A Peierls distortion of the t–J model on the distorted diamond chain at n = 2/3

Spin-½ electrons move on an infinite one-dimensional lattice with sites A, B and C in each cell, and the operators c are projected so that no site is doubly occupied. Each cell's bonds, with the far end's cell offset in brackets, are of two types:
  α (strong sides): A–B, C–A(1), with t = 1, J = 2
  β (weak sides): A–C, B–A(1), with t = 0.3, J = 0.18
Coordination numbers are 4 for A, and 2 for B and C.

  H = Σ_bonds [−t T_ij + J(S_i·S_j − (1/4) n_i n_j)],

with T_ij = Σ_σ (c†_iσ c_jσ + h.c.), n_i = n_i↑ + n_i↓ and S_i the spin at i. There are n = 2/3 electrons per site, or 2 per cell, and e is the ground-state energy per site. A static distortion multiplies t by 1 + u on A–B, and by 1 − u on C–A(1), at an elastic cost Ku² per site, with |u| ≤ 1. For which K does the minimum of Φ = e(u) + Ku² provably lie at u ≠ 0, and where?

Bounds on e, Φ and |u| are rounded outwards (lower ones down, upper ones up), and the limits on K down. Gaps come from the printed numbers.

Lower bounds come from Anderson's argument. In a symmetry-averaged state equivalent terms have equal means, so one cell of H − μ Σ n_i has the same mean as any cluster operator h with the same total coefficient for each type of term. That mean is at least the lowest level of h over all particle numbers. The equivalent sites are B ~ C. At u ≠ 0 only the symmetries that keep the distortion count, so some types split. The coefficients are optimized on the sites A0 B0 C0 A1 B1, and then on A0 B0 C0 A1 B1 C1 A2 B2 C2, there with T_ij and S_i·S_j allowed on further pairs, in 21 s a point. Sites are named by position, so B1 is site B of cell 1. Upper bounds are from matrix-product states of bond dimension up to 56. The gap between the two is given relative to the energy 0.7737 that the undistorted trial state gains over uncorrelated sites, filled at random. At u = 0 these have energy −0.1615.

At u = 0, with sites numbered from 1 as listed, the coefficients on five sites, at μ = −0.58, round to
  h = −0.62 T_12 − 0.63 T_34 − 0.75 T_45 − 0.19 T_13 − 0.41 T_24 + 0.52 S_1·S_2 + 1.34 S_3·S_4 + 2.14 S_4·S_5 + 0.11 S_1·S_3 + 0.25 S_2·S_4 − 0.52 n_1 n_2 − 0.4 n_3 n_4 − 0.08 n_4 n_5 − 0.02 n_1 n_3 − 0.07 n_2 n_4 + 0.08 n_1 + 0.5 n_4 + 0.45 n_2 + 0.24 n_3 + 0.47 n_5.
With 0, 1, 2, … electrons the lowest levels are about 0.00, −0.75, −1.42, −1.676, −1.674, −1.56. The proved minimum gives e ≥ [−1.6756 − 0.58 × 2]/3 = −0.9452. A separate certificate, not shown, has less rounded coefficients, and its own minimum over all particle numbers gives −0.9450.

At u = 0.5, the coefficients on five sites, at μ = −0.26, round to
  h = −0.2 T_12 − 1.3 T_45 − 0.5 T_34 − 0.3 T_13 − 0.3 T_24 + 2 S_4·S_5 + 2 S_3·S_4 + 0.18 S_1·S_3 + 0.18 S_2·S_4 + 0.13 n_1 n_2 − 0.63 n_4 n_5 − 0.5 n_3 n_4 − 0.045 n_1 n_3 − 0.045 n_2 n_4 − 0.44 n_1 + 0.7 n_4 − 0.21 n_2 + 0.47 n_5 + 0.26 n_3.
The levels are about 0.00, −0.94, −1.99, −2.439, −2.433, −2.410. The proved minimum gives e ≥ [−2.4391 − 0.26 × 2]/3 ≥ −0.9864. A separate certificate with less rounded coefficients gives −0.9862.

The table's other lower bounds, including all those on 9 sites, come from separate certificates that are not shown. Unless stated otherwise, what follows uses the better lower bound in each row.
u | lower bound, 5 sites | lower bound, 9 sites | upper bound | gap
0 | −0.9450 | −0.9363 | −0.9352 | 0.14%
0.1 | −0.9470 | −0.9380 | – | –
0.2 | −0.9518 | −0.9433 | −0.9424 | 0.12%
0.3 | −0.9599 | −0.9520 | −0.9513 | 0.090%
0.4 | −0.9713 | −0.9642 | −0.9636 | 0.078%
0.5 | −0.9862 | −0.9798 | −0.9793 | 0.065%
0.6 | −1.0044 | −0.9985 | −0.9981 | 0.052%
0.8 | −1.0495 | −1.0445 | −1.0442 | 0.039%
1 | −1.1044 | −1.0999 | – | –

The lattice distorts if some trial state has Φ below the lower bound at u = 0:
  u = 0.2: (−0.9363 + 0.9424)/0.2² proves it for K < 0.152
  u = 0.3: (−0.9363 + 0.9513)/0.3² proves it for K < 0.166
  u = 0.4: (−0.9363 + 0.9636)/0.4² proves it for K < 0.170
  u = 0.5: (−0.9363 + 0.9793)/0.5² proves it for K < 0.172
  u = 0.6: (−0.9363 + 0.9981)/0.6² proves it for K < 0.171
  u = 0.8: (−0.9363 + 1.0442)/0.8² proves it for K < 0.168
So u ≠ 0 for every K < 0.172. The bound from five sites would reach K < 0.155. If the trial energy at u = 0 were exact, the limit would be 0.180.

A symmetry reverses u, and e is concave in u since H is linear in it. So between grid points e lies above the chords of the lower bounds. At K = 0.14 the best trial state has Φ ≤ −1.0442 + 0.14 × 0.8² ≤ −0.9546.
range of u | slope of the chord | Φ is at least | verdict
0 to 0.1 | −0.017 | −0.9369 | excluded
0.1 to 0.2 | −0.053 | −0.9378 | excluded
0.2 to 0.3 | −0.087 | −0.9394 | excluded
0.3 to 0.4 | −0.122 | −0.9418 | excluded
0.4 to 0.5 | −0.156 | −0.9448 | excluded
0.5 to 0.6 | −0.187 | −0.9481 | excluded
0.6 to 0.8 | −0.23 | −0.9549 | possible
0.8 to 1 | −0.277 | −0.9600 | possible
Solving for the crossings, and rounding outwards, leaves 0.77 ≤ |u| ≤ 1.

At K = 0.095, u = 0.8 gives Φ ≤ −0.9834, which leaves 0.79 ≤ |u| ≤ 1. At K = 0.3, u = 0 gives Φ ≤ −0.9352, which leaves |u| ≤ 0.1. At K = 0.9, u = 0 gives Φ ≤ −0.9352, which leaves |u| ≤ 0.05.